Deep tunnelling of CD₃ in 1,2-pentadiene

The CD₃ group of 1,2-pentadiene (SMILES C=C=CCC), with the dihedral C–C–C–C near 120°, turns about its C–C bond. In cm⁻¹, on 2π-periodic functions,

H = −3.01 d²/dφ² + V, V = 1165(1 − cos 3φ)/2 + 7(1 − cos 6φ)/2.

V was fitted to MP2/def2-TZVP energies along a relaxed scan, and F = 3.01 comes from the reduced moment of inertia; the rounded numbers define H.

The ground state, of energy E₀, has period 2π/3. The lowest level whose state gains a phase exp(2πi/3) over that angle lies higher by δ. Bound δ without subtracting two energies. All claims are about this model, not about experiment.

Bounds on E₀, δ and the integrals M and R are rounded outwards (lower ones down, upper ones up), but the tabulated q± and ψ± to the nearest. Ratios, percentages and bounds on δ come from the printed numbers.

Put θ = 3φ, let ψ be the ground state, and write M = ∫ψ² dθ and R = ∫ψ⁻² dθ over one period. Write the other state as fψ, with f(θ + 2π) = exp(2πi/3)f(θ). Then δ = min 27.09∫ψ²|f′|²/∫ψ²|f|². Over any period f changes by √3|f|, so by Cauchy–Schwarz 3|f|² ≤ R∫ψ²|f′|², and δ ≥ 81.27/(MR). Since 4·7 < 1165, V rises all the way from θ = 0 to π, and ψ falls. Now try f = 1 + (exp(2πi/3) − 1)t, with t(θ) = R⁻¹∫₀^θ ψ⁻². It has |f|² = 1 − 3t(1 − t), and ψ²t ≤ θ/R up to π, so ∫ψ²|f|² ≥ M − 3π²/R and δ ≤ 81.27/(MR − 3π²).

A rough E₀ is enough. With c = cos θ, exp(3.2c) has local energy 312.0984 − 495.812c + 270.4016c² ≥ 84.8, which is Barta's lower bound. The state cos^12(θ/2) has ⟨c⟩ = 12/13 and energy 27.09·12²/92 + 1165/26 + 7·25/(13·14) ≈ 42.40 + 44.81 + 0.96. So 84.8 ≤ E₀ ≤ 88.2.

Start at the barrier top with ψ = 1, ψ′ = 0, and follow ψ″ = qψ, q = (V − E₀)/27.09, into the well. By Sturm's comparison a larger q makes ψ larger. On 8 steps of 22.5°, use q₊ = (max V − 84.8)/27.09 or q₋ = (min V − 88.2)/27.09, with values of ψ± at each step's end:

θ | V | q₋ | q₊ | ψ₋ | ψ₊
180° to 157.5° | 1165.0 to 1121.7 | 38.15 | 39.87 | 5.70 | 6.01
157.5° to 135° | 1121.7 to 997.9 | 33.58 | 38.28 | 56.8 | 68.5
135° to 112.5° | 997.9 to 811.4 | 26.70 | 33.71 | 458 | 691
112.5° to 90° | 811.4 to 589.5 | 18.50 | 26.82 | 2720 | 5600
90° to 67.5° | 589.5 to 365.6 | 10.24 | 18.63 | 11100 | 33500
67.5° to 45° | 365.6 to 174.1 | 3.171 | 10.36 | 29500 | 138000
45° to 22.5° | 174.1 to 45.4 | −1.581 | 3.297 | 48900 | 367000
22.5° to 0° | 45.4 to 0.0 | −3.256 | −1.456 | held | 617000

The first entries are cosh(6.177π/8) and cosh(6.315π/8). ψ₋ is held constant from the step on which it would turn down, since the true ψ keeps rising. Integrating exactly, M ≤ 2∫ψ₊² ≤ 2.57×10¹¹ and R ≤ 2∫ψ₋⁻² ≤ 0.3240, which already proves δ ≥ 9.76×10⁻¹⁰ cm⁻¹. The table refines the steps, and its starred rows use 88.044 ≤ E₀ ≤ 88.046, from 13 plane waves and a Schur complement.

steps | M | R | δ | upper/lower | time
8 | [3.51×10⁹, 2.57×10¹¹] | [0.3167, 0.3240] | [9.76×10⁻¹⁰, 7.32×10⁻⁸] | 75 | 1 ms
20 | [1.38×10¹⁰, 8.00×10¹⁰] | [0.3169, 0.3189] | [3.18×10⁻⁹, 1.86×10⁻⁸] | 5.8 | 2 ms
100 | [2.73×10¹⁰, 4.17×10¹⁰] | [0.31716, 0.31788] | [6.13×10⁻⁹, 9.39×10⁻⁹] | 1.53 | 8 ms
500 | [3.12×10¹⁰, 3.65×10¹⁰] | [0.31723, 0.31778] | [7.00×10⁻⁹, 8.22×10⁻⁹] | 1.17 | 40 ms
2500 | [3.20×10¹⁰, 3.56×10¹⁰] | [0.31724, 0.31777] | [7.18×10⁻⁹, 8.01×10⁻⁹] | 1.12 | 200 ms
2500* | [3.219×10¹⁰, 3.264×10¹⁰] | [0.3177303, 0.3177391] | [7.83×10⁻⁹, 7.95×10⁻⁹] | 1.015 | 200 ms
20000* | [3.2385×10¹⁰, 3.2442×10¹⁰] | [0.3177340, 0.3177354] | [7.884×10⁻⁹, 7.899×10⁻⁹] | 1.0019 | 1.4 s

At 2500 steps the rough E₀ accounts for 87% of ln(upper/lower). In the end E₀ is known to 0.002 cm⁻¹ and δ to 1.5×10⁻¹¹, or 0.19% of itself; subtraction would need both levels to 13 digits (uncertified, it gives 7.8910×10⁻⁹). Half a tunnelling period of the CD₃ group in 1,2-pentadiene is about 0.0021 s. Mathieu's deep-well formula 162.54·√(2/π)·s^(3/4)·exp(−4√s), with s = 1165/27.09 ≈ 43.0048 and the term 7(1 − cos 6φ)/2 ignored, gives 8.83×10⁻⁹, or 1.12 times the lower bound.

Gaps and ratios use the printed bounds unless stated. Intermediate decimals and uncertified values are each rounded from full precision. The final bounds are the row with 20000 steps, and the worked staircase is the first row.